Certified correlations of the spin-½ Heisenberg cross-coupled ladder with four-spin exchange

Each cell n ∈ ℤ has spins aₙ and bₙ of length ½ (ħ = 1), and

H = Σₙ [aₙ·aₙ₊₁ + bₙ·bₙ₊₁ + aₙ·bₙ + 1.5 (aₙ·bₙ₊₁ + bₙ·aₙ₊₁) + (aₙ·bₙ₊₁)(bₙ·aₙ₊₁)].

Bound the mean of O = aₙ·aₙ₊₂, averaged over n, in every ground state, and then other correlations.

Bounds, including those on probabilities, are rounded outwards (lower ones down, upper ones up). Widths and probabilities come from the printed bounds.

The spectrum of O runs from −0.75 to 0.25. A matrix-product state of bond dimension χ = 48 has energy at most U = −1.4237 per cell. A ground state of H is a trial state for H + tΣₙO, so if that operator's energy is at least L(t), then t⟨O⟩ ≥ L(t) − U.

For t = 1, that operator is the sum of the translates of

K = 0.75 a₁·a₂ + 0.25 a₂·a₃ + b₁·b₂ + 0.5 a₁·b₁ + 0.5 a₂·b₂ + 1.5 a₁·b₂ + 0.5 b₁·a₂ + b₂·a₃ + (a₁·b₂)(b₁·a₂) + a₁·a₃.

The sectors of K begin at −1.52602 for total spin ½, −1.157 for 3/2 and 1.8125 for 5/2. So ⟨O⟩ ≥ (−1.527 + 1.4237)/1 ≥ −0.104.

Averaged over translations, any state's density matrix on the consecutive sites a₁, b₁, a₂, b₂, a₃, b₃, a₄, b₄, a₅, b₅ (written a₁…b₅) has equal marginals on its first and last eight spins. Minimizing the energy over all such matrices, at round values of t picked with hindsight from the optimization below, gives:

t | L(t) | ⟨O⟩
−2 | −1.882 | ≤ 0.230
−1 | −1.652 | ≤ 0.229
−0.5 | −1.543 | ≤ 0.239
0.2 | −1.4049 | ≥ 0.094
0.5 | −1.358 | ≥ 0.131
1 | −1.314 | ≥ 0.109

With t optimized for each side, and shown rounded, the interval closes as follows. Each row rests on separate certificates, which are not printed. At infinite t, H drops out, which leaves a bound on O alone, such as an end of its spectrum. Widths are fractions of the operator's spectral range.

best cluster tried of each length, by L(0) | L(0) | best t (lower, upper) | ⟨O⟩ | width | time
a₁…a₃ | −1.609 | 0.774, −∞ | −0.003 to 0.25 | 25% | 0.04 s
a₁…b₃ | −1.488 | 0.58, −∞ | 0.099 to 0.25 | 15% | 0.07 s
a₁…a₄ | −1.487 | 0.59, −∞ | 0.122 to 0.25 | 13% | 0.08 s
a₁…b₄ | −1.487 | 0.625, −∞ | 0.127 to 0.25 | 12% | 0.1 s
a₁…a₅ | −1.444 | 0.577, −1.3 | 0.130 to 0.232 | 10% | 0.2 s
a₁…b₅ | −1.442 | 0.55, −1.2 | 0.133 to 0.228 | 9.5% | 1 s

Without any U, a₁…b₅ allows −0.501 to 0.25; with U = −0.937 (χ = 1), −0.282 to 0.25; with U = −1.201 (χ = 2), −0.089 to 0.25; with U = −1.404 (χ = 4), 0.102 to 0.239.

The same method bounds other means. The last two columns, from the density matrix that gives L(0) and from the trial state, are uncertified.

operator | spectral range | proved on a₁…b₅ | width | at L(0) | trial state
aₙ·aₙ₊₁ | 1 | −0.372 to −0.256 | 12% | −0.322 | −0.318
aₙ·bₙ | 1 | 0.212 to 0.25 | 3.8% | 0.245 | 0.245
aₙ·bₙ₊₁ | 1 | −0.501 to −0.260 | 24% | −0.381 | −0.370
(aₙ·bₙ₊₁)(bₙ·aₙ₊₁) | 0.75 | 0.052 to 0.152 | 13% | 0.103 | 0.077
bₙ·aₙ₊₂ | 1 | 0.126 to 0.226 | 10% | 0.188 | 0.157
aₙ·aₙ₊₂ | 1 | 0.133 to 0.228 | 9.5% | 0.189 | 0.157
bₙ·aₙ₊₃ | 1 | −0.253 to −0.065 | 19% | −0.172 | −0.099
aₙ·aₙ₊₃ | 1 | −0.272 to −0.066 | 21% | −0.169 | −0.098
bₙ·aₙ₊₄ | 1 | 0.014 to 0.233 | 22% | 0.188 | 0.061

These averages over n have consequences. The spins aₙ and aₙ₊₁ are entangled for at least some n, as −0.256 < −0.25, the limit for separable states, and form a singlet with mean probability 50.6 to 62.2%. The term aₙ·bₙ has a positive mean energy, at least 0.212. The spins aₙ and bₙ₊₁ are entangled for at least some n, as −0.26 < −0.25, and form a singlet with mean probability 51.0 to 75.1%.